Quenched free energy of a disordered directed polymer on three lanes

A directed path runs along three lanes, and at each step stays, with weight x, or moves to an adjacent lane. It then gains the weight u, v or w of the lane it is in. Steps are independently of type A with u = 3 or B with u = 4, equally likely, and x = 3, v = 1 and w = 1 throughout. Bound γ = lim ⟨ln Z⟩/N = −βf per step.

Bounds are rounded outwards (lower ones down, upper ones up), as are the least and greatest ratios below. Gaps come from the printed numbers.

The state is the lane. From the old state (row) to the new (column), the transfer matrices are A = [9 1 0; 3 3 1; 0 1 3] and B = [12 1 0; 4 3 1; 0 1 3].

By Jensen, averaging Z itself bounds γ from above: (1/2)A + (1/2)B = [21 2 0; 7 6 2; 0 2 6]/2 has the characteristic polynomial 2λ³ − 33λ² + 135λ − 147 and top eigenvalue 10.9475, so γ ≤ 2.3932. Multiplying each type's matrix by some c > 0 only adds ⟨ln c⟩ to γ, but can improve this annealed bound (Morita). Annealing shifts the types' frequencies to 0.432 and 0.568, and c = (4, 3) counters that. It gives [72 7 0; 24 21 7; 0 7 21]/2, with eigenvalue 37.5775, and subtracting (1/2) ln 4 + (1/2) ln 3 leaves γ ≤ 2.3840. Such weights on runs of 2, 3 and 4 steps give 2.3839182, 2.3839182 and 2.3839182. From below, ln Z is convex in the entries' logarithms, so each entry may be replaced by its geometric mean: [10.3923 1 0; 3.46410 3 1; 0 1 3] has eigenvalue 10.8414, and γ ≥ 2.3833.

End the product of matrices with the column e = (4, 2, 1), which doesn't change γ. A step M after the k steps W multiplies Z by a weighted mean of the ratios of WMe's components to We's, whatever came earlier. So the mean logarithms of the least and greatest ratio bound γ.
k = 0: Ae = (38, 19, 5): 5 to 19/2; Be = (50, 23, 5): 5 to 25/2. So ln 5 ≤ γ ≤ (1/2) ln(19/2) + (1/2) ln(25/2), or 1.609 ≤ γ ≤ 2.389.
k = 1: AAe = (361, 176, 34): 34/5 to 19/2; ABe = (473, 224, 38): 38/5 to 473/38; BAe = (475, 214, 34): 34/5 to 19/2; BBe = (623, 274, 38): 38/5 to 623/50. So (1/2) ln(34/5) + (1/2) ln(38/5) ≤ γ ≤ (1/2) ln(19/2) + (1/4) ln(473/38) + (1/4) ln(623/50), or 1.972 ≤ γ ≤ 2.387.
k = 2: AAAe = (3425, 1645, 278): 139/17 to 9.488; AABe = (4481, 2129, 338): 169/17 to 12.413; ABAe = (4489, 2101, 316): 158/19 to 9.491; ABBe = (5881, 2729, 388): 194/19 to 12.434; BAAe = (4508, 2006, 278): 139/17 to 9.491; BABe = (5900, 2602, 338): 169/17 to 236/19; BBAe = (5914, 2576, 316): 158/19 to 9.493; BBBe = (7750, 3352, 388): 194/19 to 12.440. The unrounded ratios give 2.209 ≤ γ ≤ 2.386.
k = 3: AAAAe = (32470, 15488, 2479): 8.917 to 9.481; AAABe = (42458, 20168, 3143): 11.305 to 12.397; AABAe = (42502, 20086, 3049): 9.020 to 9.485; AABBe = (55658, 26218, 3893): 11.517 to 12.421; ABAAe = (42578, 19820, 2840): 710/79 to 9.485; ABABe = (55702, 25844, 3616): 904/79 to 12.409; ABBAe = (55802, 25786, 3524): 881/97 to 9.489; ABBBe = (73102, 33694, 4516): 1129/97 to 12.431; BAAAe = (42745, 18913, 2479): 8.917 to 9.483; BAABe = (55901, 24649, 3143): 11.305 to 12.401; BABAe = (55969, 24575, 3049): 9.020 to 9.487; BABBe = (73301, 32099, 3893): 11.517 to 12.424; BBAAe = (56102, 24328, 2840): 710/79 to 9.487; BBABe = (73402, 31744, 3616): 904/79 to 12.412; BBBAe = (73544, 31700, 3524): 881/97 to 9.490; BBBBe = (96352, 41444, 4516): 1129/97 to 12.433. The unrounded ratios give 2.318 ≤ γ ≤ 2.385.

Gaps are relative to the plain annealed bound's excess over the last row's midpoint, 0.0093.
k | sequences | γ ≥ | γ ≤ | gap | time
3 | 16 | 2.318 | 2.385 | 720% | <0.01 s
4 | 32 | 2.360 | 2.385 | 269% | <0.01 s
5 | 64 | 2.3757 | 2.3840 | 89% | <0.01 s
6 | 128 | 2.3810 | 2.3840 | 32% | <0.01 s
7 | 256 | 2.3829 | 2.3840 | 12% | <0.01 s
8 | 512 | 2.38356 | 2.38393 | 4.0% | <0.01 s
10 | 2,048 | 2.383874 | 2.383919 | 0.48% | 0.01 s
12 | 8,192 | 2.3839128 | 2.3839182 | 0.058% | 0.03 s
14 | 32,768 | 2.38391750 | 2.38391817 | 0.0072% | 0.2 s

The periodic chain AB = [112 12 1; 48 13 6; 4 6 10] grows at 2.3837 per step, below γ. Long pure stretches, with eigenvalues 9.4747 and 12.4290, give 2.3843, above γ.